Quantum Max Cut on a closed ladder of 5 rungs with crossed diagonals

On 10 qubits, hᵢⱼ = (1 − SWAPᵢⱼ)/2 projects on a singlet. Bound the top eigenvalue λ of Σ hᵢⱼ over the 25 edges 1–2, 1–5, 1–6, 1–7, 1–10, 2–3, 2–6, 2–7, 2–8, 3–4, 3–7, 3–8, 3–9, 4–5, 4–8, 4–9, 4–10, 5–6, 5–9, 5–10, 6–7, 6–10, 7–8, 8–9, 9–10.

Bounds are rounded outwards (lower ones down, upper ones up). Percentages come from the printed bounds, and the share of λ that the matching achieves is rounded down.

Any state's score bounds λ from below. A maximum cut, {1,3,6,8,10} | {2,4,5,7,9}, misses 1–6, 1–10, 2–7, 3–8, 4–5, 4–9, 5–9, 6–10, and scores 17/2 as a product state. Singlets on the matching 1–10, 2–8, 3–9, 4–5, 6–7 leave 1/4 on the other edges, and score 5 + 20/4 = 10.

From above, a star of d edges has Σh ≤ (d+1)/2, so the positive parts of 2⟨h⟩ − 1 form a fractional matching. Its dual, yᵢ + yⱼ ≥ 1 with y = 1/2 on every vertex, gives λ ≤ (25 + 5)/2 = 15.

Squares of Hermitian operators are nonnegative, and expand by h² = h and {hᵢⱼ, hᵢₖ} = (hᵢⱼ + hᵢₖ − hⱼₖ)/2. Images are under the 320 symmetries generated by (5 10), (4 9), (1 2)(3 5)(6 7)(8 10) and (1 5 4 3 2)(6 10 9 8 7).
  (5 − 2(h₁,₂ + h₁,₅ + h₁,₇ + h₁,₁₀) − 3h₁,₆)² = 25 − 7(h₁,₂ + h₁,₅ + h₁,₇ + h₁,₁₀) − 9h₁,₆ − 2(h₂,₅ + h₂,₇ + h₂,₁₀ + h₅,₇ + h₅,₁₀ + h₇,₁₀) − 3(h₂,₆ + h₅,₆ + h₆,₇ + h₆,₁₀), weight 1, 10 images
The weighted sum is ≥ 0, with constant 10×25 = 250. Dropping non-edges, each coefficient of −h should reach 20:
  20 edges like 1–2: 2×7 + 2×3 = 20
  1–6, 2–7, 3–8, 4–9, 5–10: 2×9 + 4×2 = 26
So λ ≤ 250/20 = 12.5.

Diagonalization certifies 11.53112 ≤ λ ≤ 11.53113. Measured from the lower end, the stars are 30% off and these squares 8.4%. At level k of a hierarchy, a semidefinite program finds the best sum of squares of degree-k polynomials in Paulis or swaps:
  Pauli level 1 (3 moments): λ ≤ 14.6353, 27% off
  swap level 1 (18 moments): λ ≤ 11.5743, 0.37% off
  Pauli level 2 (18 moments): λ ≤ 11.5473, 0.14% off
  swap level 1 plus products of two edges (58 moments, 0.3 s): λ ≤ 11.53113, <0.001% off

Uncertified ⟨h⟩ at swap level 1 (in brackets, the top eigenstate), for one edge of each symmetry class: 0.58 (0.58) on 1–2, 0.00 (0.00) on 1–6.

Total spin 5 scores 0. For each lower total spin S, the top eigenvalue, and its bound from swap level 1 with ⟨hS²⟩ = S(S+1)⟨h⟩ imposed:
  S = 4, irrep [9,1], dimension 10 − 1 = 9: x/2 ≈ 3.618, where x² − 10x + 20 = 0; bound 3.765
  S = 3, irrep [8,2], dimension 45 − 10 = 35: x/2 ≈ 6.618, where x² − 22x + 116 = 0; bound 6.955
  S = 2, irrep [7,3], dimension 120 − 45 = 75: 8.921; bound 9.356
  S = 1, irrep [6,4], dimension 210 − 120 = 90: 10.567; bound 10.882
  S = 0, irrep [5,5], dimension 252 − 210 = 42: x/2 ≈ 11.531, where x² − 30x + 160 = 0; bound 11.575
Only S = 0 has a bound reaching λ.

By the printed squares alone, the matching achieves 10/12.5 ≥ 80.0% of λ.